Weighted clusters for the spin-1/2 Heisenberg model in a field on a bond-depleted face-centred cubic lattice, J = (0.4, 0.8, 1), h = 1.2

Spins 1/2 sit on an infinite face-centred cubic lattice with 1/3 of its bonds removed. Its 3D cell has four sites (A1, A2, B1, B2), and B1(0,1,0) is B1 shifted by (0,1,0) cells. Each cell's 16 bonds form three symmetry classes:
class 1, J₁ = 0.4: A1–B1, A1–B1(0,1,0), A1–B2, A1–B2(−1,0,0), A2–B1, A2–B1(0,1,0), A2–B2, A2–B2(−1,0,0) (making sheets)
class 2, J₂ = 0.8: A1–A2(0,0,−1), A1–A2(−1,0,−1), A1–A2(0,1,−1), A1–A2(−1,1,−1) (making sheets)
class 3, J₃ = 1: B1–B2, B1–B2(−1,0,0), B1–B2(0,−1,0), B1–B2(−1,−1,0) (making sheets)
H = Σ J Sᵢ·Sⱼ − h Σ Sᶻᵢ counts each bond once, with h = 1.2 and ħ = 1. Bound the ground-state energy per site, e.

Bounds are rounded outwards (lower ones down, upper ones up), and the levels in the term-by-term sum down; a tiny safety margin can shift even round values. Unless stated otherwise, gaps and percentages come from the printed numbers.

Let c₁, c₂, c₃ be the means of ⟨S·S⟩ over each class and m(A), m(B) those of ⟨Sᶻ⟩ over each letter's sites. Then e = 0.8 c₁ + 0.8 c₂ + c₃ − 0.6 m(A) − 0.6 m(B). Let each bond take the field 0.25 |J| from an A site and (3/14)|J| from a B site. One bond splits by its total Sᶻ, with levels −0.1 ± √(0.2² + (1/140)²), 1/140, 27/140 in class 1; −0.6, 0.2, 0, 0.4 in class 2; −0.75, 0.25, 1/28, 13/28 in class 3. Term by term, e ≥ −2 × 0.3002 − 0.6 − 0.75 = −1.9504.

Any state bounds e from above. These repeat a unit along the given cell vectors, perhaps with commuting or disjoint gates on top, so that interval arithmetic can evaluate them on the infinite lattice.
optimized unit | repeated by | e ≤
eight unentangled spins | (1,0,0) (1,−1,2) (0,1,0) | −0.5509
eight spins with 32 commuting gates exp(−iθSᶻSᶻ), one a bond, in local axes | (1,0,0) (1,−1,2) (0,1,0) | −0.6559
one 16-site cluster | (1,1,0) (1,−2,1) (0,1,1) | −0.6134
one 16-site cluster joined by four 4-site gates | (1,1,0) (1,−2,1) (0,1,1) | −0.6579

For Anderson's cluster bound, spread one cell's total couplings, 3.2 for c₁, 3.2 for c₂, 4 for c₃, −2.4 for m(A) and −2.4 for m(B), over the matching terms in a cluster, to make an operator W. Averaged over its symmetry copies, ⟨W⟩ = 4e in the ground state, so e ≥ λ/4 for its lowest eigenvalue λ. The weights can be tuned, and other terms added with weights that cancel over equivalent places, since neither changes that average. These are six of 50 clusters tried with tuned weights, each the best trade-off of bound and simplicity in its size range, except IV, picked as a weaker contrast:
I, A1 with five of its eight neighbours: A1, B1, B2, B2(−1,0,0), A2(0,0,−1), A2(−1,0,−1)
II, a square with four of its 19 neighbours: A1, B1, A1(0,−1,0), A2(0,0,−1), B2, B2(0,−1,0), B2(−1,0,0), B2(−1,−1,0)
III, a class-1 bond with eight of its twelve neighbours: A1, B1, A1(0,−1,0), A2, B2, B2(−1,0,0), A2(0,0,−1), A2(−1,0,−1), B2(0,−1,0), B2(−1,−1,0)
IV, A1 with its eight neighbours and one further site: A1, B1, B2, B1(0,1,0), B2(−1,0,0), A2, A2(0,0,−1), A2(−1,0,−1), A2(0,1,−1), A2(−1,1,−1)
V, a triangle with eight of its 15 neighbours and one further site: A2, B1, B2, A1, A1(1,−1,1), B1(0,1,0), B2(−1,0,0), A2(1,0,0), A2(0,−1,0), B1(1,0,0), B2(0,−1,0), A2(1,−1,0)
VI, a triangle with ten of its 15 neighbours and one further site: A2, B1, B2, A1, A1(1,−1,1), B1(0,1,0), B2(−1,0,0), A2(1,0,0), A2(0,−1,0), B1(1,0,0), B2(0,−1,0), A2(1,−1,0), A1(1,0,1), A1(0,−1,1)

The table has certified lower bounds on e, with the number of free weights in brackets. The gap is from a row's best bound to the best trial state's energy, relative to that energy's magnitude, 0.6579.
cluster | sites | bonds by class | equal weights | tuned weights | added pair terms | added three-site terms | gap | seconds
I | 6 | 3+2+2 | −1.1515 | −0.9749 (3) | −0.9719 (7) | −0.9696 (13) | 47% | 0.3
II | 8 | 6+2+4 | −1.0122 | −0.8664 (6) | −0.8647 (18) | −0.8591 (55) | 31% | 1
III | 10 | 9+4+4 | −1.0120 | −0.8286 (12) | −0.8244 (40) | −0.8216 (168) | 25% | 18
IV | 10 | 8+4+4 | −1.0001 | −0.8436 (3) | −0.8436 (5) | −0.8436 (12) | 28% | 0.9
V | 12 | 14+4+7 | −0.9510 | −0.7898 (18) | −0.7870 (58) | not run | 20% | 4
VI | 14 | 14+8+7 | −0.8575 | −0.7818 (21) | −0.7745 (83) | not run | 18% | 36
On VI, tuned weights close 38% of the gap from −0.8575 and added pair terms 3.7%.

Number the sites of III from 1 to 10. Each row's terms share its weight evenly.
for | terms | equal weight | mean in a ground state of that W | tuned weight
c₁ | 1–2 | 16/45 | 0.084 | 0.69
c₁ | 1–5, 1–6 | 32/45 | −0.178 | 0.56
c₁ | 2–3 | 16/45 | 0.081 | 0.72
c₁ | 2–4 | 16/45 | −0.185 | 0.38
c₁ | 3–9, 3–10 | 32/45 | −0.164 | 0.59
c₁ | 4–5, 4–6 | 32/45 | 0.217 | 0.26
c₂ | 1–7, 1–8 | 1.6 | −0.467 | 1.58
c₂ | 3–7, 3–8 | 1.6 | −0.473 | 1.62
c₃ | 2–5, 2–6 | 2 | −0.380 | 2.02
c₃ | 2–9, 2–10 | 2 | −0.364 | 1.98
m(A) | 1 | −0.48 | −0.162 | −0.66
m(A) | 3 | −0.48 | −0.167 | −0.67
m(A) | 4 | −0.48 | 0.496 | −0.08
m(A) | 7, 8 | −0.96 | 0.192 | −0.99
m(B) | 2 | −0.48 | −0.300 | −1.41
m(B) | 5, 6 | −0.96 | 0.431 | −0.48
m(B) | 9, 10 | −0.96 | 0.443 | −0.51
Equal weights let m(B) be −0.300 on site 2 but 0.443 on the equivalent site 9. Tuning gives these two terms the weights −1.4 and −0.26, and both means become 0.115 in a mixture of the tuned W's lowest states. For total Sᶻ = −2, −1, 0, 1, 2, W's lowest levels are −3.1870, −3.2734, −3.3150, −3.3143, −3.3136, and no other sector goes below the least of them. With these rounded weights, interval Cholesky factorization proves W ≥ −3.3150, so e ≥ −0.8288. The table's −0.8286 comes from a separate certificate, with the weights tuned to seven decimals.

That optimum still tells apart operators that the lattice makes equivalent. Added terms equalize the sets (a), (b) and (c) in turn, each the best of up to four tried, using nine of the 28 further free weights.
set | added terms | mean just before its turn | weight
(a) | Sᶻ₂Sᶻ₇, Sᶻ₂Sᶻ₈ | 0.031 | 0.85
(a) | Sᶻ₅Sᶻ₇, Sᶻ₆Sᶻ₈ | −0.008 | −0.43
(a) | Sᶻ₇Sᶻ₉, Sᶻ₈Sᶻ₁₀ | −0.008 | −0.42
(b) | Sᶻ₁Sᶻ₂ | −0.009 | 0.08
(b) | Sᶻ₁Sᶻ₅, Sᶻ₁Sᶻ₆ | −0.019 | −0.05
(b) | Sᶻ₂Sᶻ₃ | −0.010 | 0.09
(b) | Sᶻ₂Sᶻ₄ | 0.020 | −0.04
(b) | Sᶻ₃Sᶻ₉, Sᶻ₃Sᶻ₁₀ | −0.018 | −0.02
(b) | Sᶻ₄Sᶻ₅, Sᶻ₄Sᶻ₆ | −0.072 | −0.06
(c) | SˣSˣ + SʸSʸ on 2–7, 2–8 | 0.029 | 0.41
(c) | SˣSˣ + SʸSʸ on 5–7, 6–8 | 0.019 | −0.19
(c) | SˣSˣ + SʸSʸ on 7–9, 8–10 | 0.018 | −0.22
The 17 earlier weights are now 0.9, 0.43, 0.91, 0.32, 0.44, 0.2, 1.61, 1.59, 2.01, 1.99, −0.67, −0.68, −0.05, −1, −1.44, −0.46, −0.5. With this rounding, W ≥ −3.2990, so e ≥ −0.8248, a gain of 0.004. With unrounded weights, the three steps bring 60%, 27% and 13% of the gain. The table's −0.8244 comes from a separate certificate, with all 40 free weights tuned to seven decimals.

The best lower bound is the table's entry for VI with added pair terms, whose certificate isn't printed. So −0.7745 ≤ e ≤ −0.6579, which is 0.1070 to 0.2236 below the unentangled state's −0.5509. Diagonalizing 16 sites with periods (1,1,−1) (1,0,1) (1,−2,1) gives an uncertified −0.7030.
uncertified mean | optimum of cluster VI | best trial state | difference × coefficient in e
c₁ | −0.0451 | 0.0050 | 0.0401
c₂ | −0.3363 | −0.2881 | 0.0386
c₃ | −0.3694 | −0.3054 | 0.0640
m(A) | 0.0968 | 0.1200 | −0.0139
m(B) | 0.0697 | 0.0902 | −0.0123
The last column adds up to 0.1165, which differs from cluster VI's gap of 0.1166 owing to rounding.

Retuning cluster V, without added terms, at other values of h gives these bounds, beside some of its uncertified means:
h | e ≥ | m(A) | m(B)
0.45 | −0.7397 | 0.04 | 0.04
0.7 | −0.7516 | 0.06 | 0.05
0.95 | −0.7684 | 0.09 | 0.06
1.45 | −0.8169 | 0.15 | 0.09
1.7 | −0.8493 | 0.17 | 0.11
2.2 | −0.9316 | 0.22 | 0.15
Used as a trial state at another h, the original ground state has energy e + (−0.5 m(A) − 0.5 m(B))(h − 1.2), which can't be below that row's bound. Since e ≤ −0.6579, h = 2.2 gives 0.5 m(A) + 0.5 m(B) ≤ (−0.9316 + 0.6579)/(−1) ≤ 0.274 and h = 0.45 gives 0.5 m(A) + 0.5 m(B) ≥ (−0.7397 + 0.6579)/0.75 ≥ −0.110.